Can HeH₈⁹⁺ as an octagonal pyramid hold together at any size?

Nuclei 1–8 (charge 1) are at height z = 0, 1.3a from the z axis, at azimuths 0°, 45°, …, 315°; nucleus 9 (charge 2) is at (0,0,0.6a). They are held fixed. An electron in ℝ³, at distances r₁, …, r₉ from them, has H = −½Δ − 1/r₁ − … − 1/r₈ − 2/r₉ in atomic units. Does its ground energy E(a), plus the nuclear repulsion, ever fall below He⁺'s −2? If the charges are multiplied by t, below which t* does some size fall under the scaled atom's −2t²?

Bounds are rounded outwards (lower ones down, upper ones up), with coefficients of −1/a² rounded up and sizes after "up to" rounded down. The gap comes from the printed bounds.

The point group C₈v makes the sites within {1–8} equivalent. The repulsion is u/a with u = 8/0.995 + 16/1.43 + 8/1.84 + 8/2.40 + 4/2.6, which with exact distances is between 28.4 and 28.5. So HeH₈⁹⁺ can be bound only where B = a(−2 − E) exceeds u.

Large a. For any vector field F, ‖∇ψ + Fψ‖² ≥ 0 shows that E is above the least value of W = potential + ½div F − ½F². Take F radial, of size Z(1 − r²/(0.49a)²), within 0.49a of each nucleus Z, and zero elsewhere. There the other charges Z′, at distances xa, attract by at most Φ/a + Gr/a², with Φ = Σ Z′/x and G = Σ Z′/(x(x − 0.49)). So W ≥ −Z²/2 − Φ/a − Gr/a² + (Z²r²/2 − 2Zr)/(0.49a)². Minimizing over r leaves −Z²/2 − Φ/a − (2 + 0.2401G/Z)²/(0.4802a²). Outside, W is harmonic, and it jumps up on leaving a sphere, so it is no lower. With exact distances and Φ and G rounded up, E is above the least of these:
site 1: Φ = 2/0.995 + 2/1.43 + 2/1.84 + 2/2.40 + 1/2.6 ≈ 5.72 and G = 2/(0.995×0.505) + 2/(1.43×0.942) + 2/(1.84×1.35) + 2/(2.40×1.91) + 1/(2.6×2.11) ≈ 6.89, giving −0.5 − 5.72/a − 27.9/a²;
site 9: Φ = 8/1.43 ≈ 5.59 and G = 8/(1.43×0.942) ≈ 5.94, giving −2 − 5.59/a − 15.4/a².

Small a. E rises with a (Lieb–Simon) from the united atom's −50, so B ≤ u up to a = 28.4/48 ≥ 0.59. Birman–Schwinger floors carry that on. They keep one shell of Sturmians a site, and overstate the attraction by giving all later shells the next one's strength, 1/2:
E(0.59) ≥ −18.1 covers a ≤ 28.4/16.1, so up to 1.7.
From 1.7 on, the large-a formula gives B ≤ 19.6 ≤ 28.4. So no size of this HeH₈⁹⁺ is bound. It takes one step with one shell (10 ms) and one step with 2 shells (10 ms).

Charges times t, at size a/t, have t² times the energy and t³ times the repulsion, so t* = sup B/u. (Below it the cluster beats one atom and bare nuclei, though it may still break up in other ways.) The floors below use 16 shells, or where starred Neumann bracketing with a sphere around each nucleus. Between rows E rises, and a²E lies above its chord, being a minimum of functions linear in a. That gives a ceiling on B throughout the stretch from the row before. The last column, from Gaussians, is uncertified.
a | E ≥ | B ≤ | B ≤, throughout | B ≈
0.25 | −20.75 | 4.69 | 5.19 | 4.69
0.5 | −13.03 | 5.52 | 5.52 | 5.51
0.75 | −9.651 | 5.74 | 5.74 | 5.74
1 | −7.773 | 5.78 | 5.80 | 5.77
1.25 | −6.596 | 5.75 | 5.79 | 5.74
1.5 | −5.806 | 5.71 | 5.76 | 5.69
2 | −4.839 | 5.68 | 5.77 | 5.64
2.5 | −4.281 | 5.71 | 5.75 | 5.61
3 | −3.921 | 5.77 | 5.79 | 5.60
4 | −3.500 | 6.00 | 6.06 | 5.59
5 | −3.277 | 6.39 | 6.40 | 5.59
6 | −3.156 | 6.94 | 6.94 | 5.59
7.5 | −3.000* | 7.50 | 7.51 | 5.59
10 | −2.705* | 7.05 | 7.65 (large-a formula at 7.5) | 5.59
Beyond 10, the large-a formula gives B ≤ 7.13. At a = 1 a Sturmian trial function has E ≤ −7.763, so B reaches 5.76. The ceiling 7.65 comes from 7.5 ≤ a ≤ 10, where B is really about 5.59. So 5.76/28.5 ≤ t* ≤ 7.65/28.4, or t* is in [0.202, 0.270], a gap of 34% of the lower end.